The low levels of He₄H₂⁹⁺ as a piece of the face-centred cubic lattice

Nuclei 1–6, of charges 2, 2, 1, 1, 2, 2, are fixed at (0,0,1), (1,0,0), (2,0,1), (2,1,0), (3,1,1) and (4,1,0), in units of 0.6/√2. An electron in ℝ³, at distances r₁, …, r₆ from them, has H = −½Δ − 2/r₁ − 2/r₂ − 1/r₃ − 1/r₄ − 2/r₅ − 2/r₆ in atomic units. Which levels lie below −6.125, and in what order?

Bounds are rounded outwards (lower ones down, upper ones up). Gaps come from the printed bounds.

The point group Ci makes the sites within {1,6}, {2,5} and {3,4} equivalent. Its 2 symmetry sectors are named here by a function that belongs to each, about the centroid, (s) being the invariant one. The second level of (s) is called 2(s). One s orbital on each of the 6 sites spans 3×(s) and 3×(x), and the 18 p orbitals span 9×(s) and 9×(x).

The table gives the distances Rᵢⱼ and, from their unrounded values, the potential of the other charges Zⱼ and ⟨H⟩ (rounded up) in each nucleus's own 1s orbital.
site | to 1 | to 2 | to 3 | to 4 | to 5 | to 6 | Σ Zⱼ/Rᵢⱼ | 1s energy
1 | 0 | 0.6 | 0.849 | 1.04 | 1.34 | 1.8 | 8.08 | −9.22
2 | 0.6 | 0 | 0.6 | 0.6 | 1.04 | 1.34 | 10.1 | −10.6
3 | 0.849 | 0.6 | 0 | 0.6 | 0.6 | 1.04 | 12.6 | −7.80

By Birman–Schwinger, the levels below −(3.5)²/2 are as many as the eigenvalues above 3.5 of Σ ZᵢPᵢₙ/n, where Zᵢ is site i's charge and Pᵢₙ projects on its shell n of Sturmians (hydrogen orbitals with exponent 3.5) in the inner product of −½Δ + 6.125. Past shell N, replacing 1/n by 0 can only lower that count, and by 1/(N+1) only raise it. The larger count is finite once 10/(N+1) < 3.5, from N = 2 on. Interval arithmetic gives these numbers of levels in each sector, and of states in all:
N | (s) | (x) | states | time
2 | 1–8 | 1–8 | 2–16 | 9 ms
3 | 1–3 | 2–4 | 3–7 | 10 ms
4 | 1–2 | 3 | 4–5 | 20 ms
6 | 2 | 3 | 5 | 90 ms
So exactly 5 states, not counting spin, lie below −6.125.

Moving the exponent from 3.5 until a count changes encloses each level E.
level | N=4 (90 ms) | N=6 (0.2 s) | N=9 (1.7 s) | functions | last gap/(−E)
1(s) | [−12.78, −12.24] | [−12.69, −12.58] | [−12.668, −12.638] | 855 | 0.2%
2(s) | [−7.82, −5.92] | [−7.44, −7.01] | [−7.344, −7.246] | 855 | 1%
1(x) | [−10.7, −9.3] | [−10.45, −10.17] | [−10.389, −10.323] | 855 | 0.6%
2(x) | [−7.93, −7.24] | [−7.78, −7.63] | [−7.741, −7.706] | 855 | 0.5%
3(x) | [−7.34, −6.89] | [−7.266, −7.194] | [−7.254, −7.241] | 855 | 0.2%
Of 6 pairs of levels in different sectors, these columns order 4, 5 and 5. N = 9 proves 1(s) < 1(x) < 2(x) < (2(s), 3(x), overlapping).

The counts are also what Lehmann's method needs. If (H−λ)(H+6.125) is negative on the span of m independent trial functions of a sector, the top m of its counted levels lie above λ. With Ritz's upper bounds, even-tempered s, p, d and f Gaussians of that symmetry give
1(s) in [−12.656905, −12.656866] and 2(s) in [−7.31149, −7.31134] (456 functions, 14 s);
1(x) in [−10.366105, −10.366031], 2(x) in [−7.729633, −7.729536] and 3(x) in [−7.25049, −7.25026] (456 functions, 14 s).
Taking the better of each pair of bounds, 1(s) < 1(x) < 2(x) < 2(s) < 3(x).

The first excitation, to 1(x), costs between 2.29 and 2.30.

With all lengths times 2, N = 9 gives 1(s) in [−7.578, −7.501], 1(x) in [−7.05, −6.90], 2(x) in [−5.66, −5.46], 2(s) in [−5.86, −5.64] and 3(x) in [−5.099, −5.042]. These enclosures don't show that any pair changes order.